Choosing moments to bound the energy of a C₁₄H₁₄ hydrocarbon with one hexagon in the Pariser–Parr–Pople model

The molecule is C₁₄H₁₄, with the SMILES C=CC=C(C=C)C1=CC(=C)C(=C)C=C1. Its 14 carbons, numbered in that order, have one π orbital each, and the 14 bonds are 1–2–3–4–5–6, 7–8–9–10, 11–12, 13–14, 4–7, 7–14, 9–11 and 11–13. The Hamiltonian is H = −Σ tᵢⱼhᵢⱼ + U Σ nᵢ↑nᵢ↓ + Σ Vᵢⱼ(nᵢ − 1)(nⱼ − 1), where hᵢⱼ = Σσ (c†ᵢσ cⱼσ + h.c.) hops along a bond. The hopping tᵢⱼ is 2.2 eV on 2–3, 4–5, 4–7, 7–14, 8–9, 9–11 and 11–13, and 2.6 eV on the other bonds, with U = 8 eV. The geometry is idealized as flat, with bonds of 1.4 Å, regular rings, radial bonds from the rings and 120° angles in the chains; 1–2–3–4, 2–3–4–7, 7–4–5–6 and 3–4–7–8 are trans. The last sum has each pair of atoms once. At r Å apart, Vᵢⱼ is the screened form U/(2√(1 + 0.6117r²)) rounded to 0.01 eV, which at the shortest distances gives 2.70 eV at 1.40 Å, 1.87 eV at 2.42 Å and 1.66 eV at 2.80 Å.

E₀ is the lowest energy of this finite lattice model with 14 π electrons. Which of 11 families of constraints raise a lower bound on it most?

Bounds are rounded outwards (lower ones down, upper ones up). Unless stated otherwise, gaps and percentages come from the printed numbers.

The Hückel levels are ±5.452, ±4.565, ±3.289, ±3.009, ±2.853, ±1.399 and ±0.817 eV, so 14 free electrons close a shell below a gap of 1.634 eV, at a total of −42.77 eV. With the interaction, the best determinant found, which breaks spin symmetry with |n↑ − n↓| up to 0.64, gives E₀ ≤ −24.313 eV, and a matrix-product state of bond dimension 200 gives E₀ ≤ −27.341 eV. Their difference, 3.028 eV, serves as the correlation energy.

A ground state makes the matrix ⟨A†B⟩ positive semidefinite for A, B in any list of operators, and has ⟨A†(Σnᵢ − 14)⟩ = 0, so the least ⟨H⟩ under these conditions is a lower bound. The first list has 1, cᵢσ, nᵢ, nᵢ↑nᵢ↓, cᵢ↑cᵢ↓, the spins Sᵢ and their adjoints. Averaging over spin rotations and particle–hole conjugation leaves 427 unknown moments, and the bound is −42.768 eV, which up to rounding is no better than dropping the interaction. No state has the optimal moments found. They make atom 2 empty, single and double with probabilities p₀ = 0.000, p₁ = 1.000 and p₂ = 0.000, for which Cauchy–Schwarz limits √(⟨h₁₂⟩² + ⟨h₂₃⟩²) to √(8p₁)(√p₀ + √p₂) = 0.00, yet they have √(1.791² + 0.871²) = 1.99.

At atom 4 the equations of motion are
  [c₄↑, H] = −2.6c₃↑ − 2.2c₅↑ − 2.2c₇↑ + 8n₄↓c₄↑ + φc₄↑,
  [n₄↓c₄↑, H] = 8n₄↓c₄↑ + φn₄↓c₄↑ − 2.6(n₄↓c₃↑ − S⁻₄c₃↓ + c†₃↓c₄↑c₄↓) − 2.2(n₄↓c₅↑ − S⁻₄c₅↓ + c†₅↓c₄↑c₄↓) − 2.2(n₄↓c₇↑ − S⁻₄c₇↓ + c†₇↓c₄↑c₄↓),
where φ = 2.7(n₃ − 1) + 2.7(n₅ − 1) + 2.7(n₇ − 1) + 1.87(n₂ − 1) + … is the potential of the other atoms.
They suggest some of these 11 candidates, each taken together with adjoints, spin-rotated images and i ↔ j:
- Hubbard operators: nᵢ↓cᵢ↑ on the 14 atoms
- bond hops: c†ᵢσ cⱼσ′ on the 14 bonds
- spin-dressed electrons: Sᶻᵢcⱼ↑ + S⁻ᵢcⱼ↓ on the 14 bonds
- charge-dressed electrons: nᵢcⱼ↑ on the 14 bonds
- pair-dressed holes: c†ⱼ↓cᵢ↑cᵢ↓ on the 14 bonds
- spin twists: Sᵢ×Sⱼ on the 14 bonds
- distant charge dressings: nᵢcₖ↑ on the 18 pairs i, k two bonds apart
- distant pairs: cᵢσ cₖσ′ on the 18 pairs i, k two bonds apart
- two-site density matrices: ρ ⪰ 0 on the 14 bonds
- three-site density matrices: ρ ⪰ 0 on the 18 connected triples
- stationarity conditions: ⟨[H, A†B]⟩ = 0, true of any eigenstate, for A and B of the form cᵢ↑ or nᵢ↓cᵢ↑

Each round tries every candidate left. The table gives the share of the remaining gap that it closes, and the best is kept. A row ends when its family is kept, and too large means over 3500 moments. Nothing tried in round 6 reaches 2%, so we stop there. Figures for sets whose bounds aren't printed use unrounded values.

candidate | round 1 | round 2 | round 3 | round 4 | round 5 | round 6
Hubbard operators | 82% | 25% | 46% | 30%
bond hops | 86%
spin-dressed electrons | 0% | 29%
charge-dressed electrons | 60% | 4% | 14% | 8% | 19%
pair-dressed holes | 52% | 3% | 31% | 8% | 12% | too large
spin twists | 0% | 0% | 2% | 1% | 0.3% | 0.3%
distant charge dressings | 0% | 0% | 1% | 5% | 10% | too large
distant pairs | 0% | 0% | 0% | 0% | 0% | 0%
two-site density matrices | 39% | 3% | 17% | 0% | 0% | 0%
three-site density matrices | 70% | 18% | 46%
stationarity conditions | 0% | 0% | 0% | 0% | 0% | 0%

round | added | moments | largest block | seconds for the kept set | E₀ ≥ | gap/correlation energy
1 | bond hops | 941 | 29 | 1.1 | −29.503 | 71%
2 | spin-dressed electrons | 1269 | 42 | 1.8 | −28.885 | 51%
3 | three-site density matrices | 1791 | 42 | 5.1 | −28.172 | 27%
4 | Hubbard operators | 2006 | 56 | 6.4 | −27.926 | 19%
5 | charge-dressed electrons | 2708 | 84 | 15 | −27.813 | 16%

The spin-dressed electrons work together with the bond hops: they raise the bound by under 0.001 eV in round 1, but by 0.618 eV in round 2. Once the bond hops are in, the gain from Hubbard operators falls from 12.700 eV to 0.549 eV. Leaving one family out of the final set multiplies its gap by 1.87 (bond hops), 2.1 (spin-dressed electrons), 1.24 (three-site density matrices), 1.61 (Hubbard operators) and 1.24 (charge-dressed electrons).

Here are some uncertified moments of the optima found, beside the trial state's. Some spin correlations are left out.

moment | round 1 | round 2 | round 5 | trial state
⟨n₁↑n₁↓⟩ | 0.129 | 0.128 | 0.133 | 0.137
⟨n₂↑n₂↓⟩ | 0.147 | 0.148 | 0.158 | 0.158
⟨n₃↑n₃↓⟩ | 0.140 | 0.143 | 0.150 | 0.158
⟨n₄↑n₄↓⟩ | 0.151 | 0.156 | 0.167 | 0.171
⟨n₅↑n₅↓⟩ | 0.146 | 0.148 | 0.155 | 0.156
⟨h₁₂⟩ | 1.565 | 1.582 | 1.613 | 1.658
⟨h₂₃⟩ | 0.885 | 0.849 | 0.790 | 0.719
⟨h₃₄⟩ | 1.380 | 1.393 | 1.431 | 1.492
⟨h₄₅⟩ | 0.820 | 0.787 | 0.705 | 0.662
⟨h₄₇⟩ | 0.873 | 0.789 | 0.722 | 0.642
⟨S₁·S₂⟩ | – | −0.437 | −0.452 | −0.470
⟨S₂·S₃⟩ | – | −0.130 | −0.129 | −0.097
⟨S₃·S₄⟩ | – | −0.328 | −0.363 | −0.373
⟨S₄·S₅⟩ | – | −0.102 | −0.096 | −0.079

The mean occupations per one-electron orbital, each rounded on its own, are:

level | round 1 | round 2 | round 5 | trial state
−5.452 | 1.977 | 1.948 | 1.954 | 1.952
−4.565 | 1.962 | 1.939 | 1.943 | 1.939
−3.289 | 1.937 | 1.924 | 1.914 | 1.909
−3.009 | 1.956 | 1.928 | 1.916 | 1.909
−2.853 | 1.934 | 1.916 | 1.907 | 1.903
−1.399 | 1.863 | 1.883 | 1.825 | 1.837
−0.817 | 1.822 | 1.853 | 1.703 | 1.775
0.817 | 0.178 | 0.147 | 0.297 | 0.225
1.399 | 0.137 | 0.117 | 0.175 | 0.163
2.853 | 0.066 | 0.084 | 0.093 | 0.097
3.009 | 0.044 | 0.072 | 0.084 | 0.091
3.289 | 0.063 | 0.076 | 0.086 | 0.091
4.565 | 0.038 | 0.061 | 0.057 | 0.061
5.452 | 0.023 | 0.052 | 0.046 | 0.048

With the multipliers checked in interval arithmetic, the families kept give −27.813 ≤ E₀ ≤ −27.341 eV.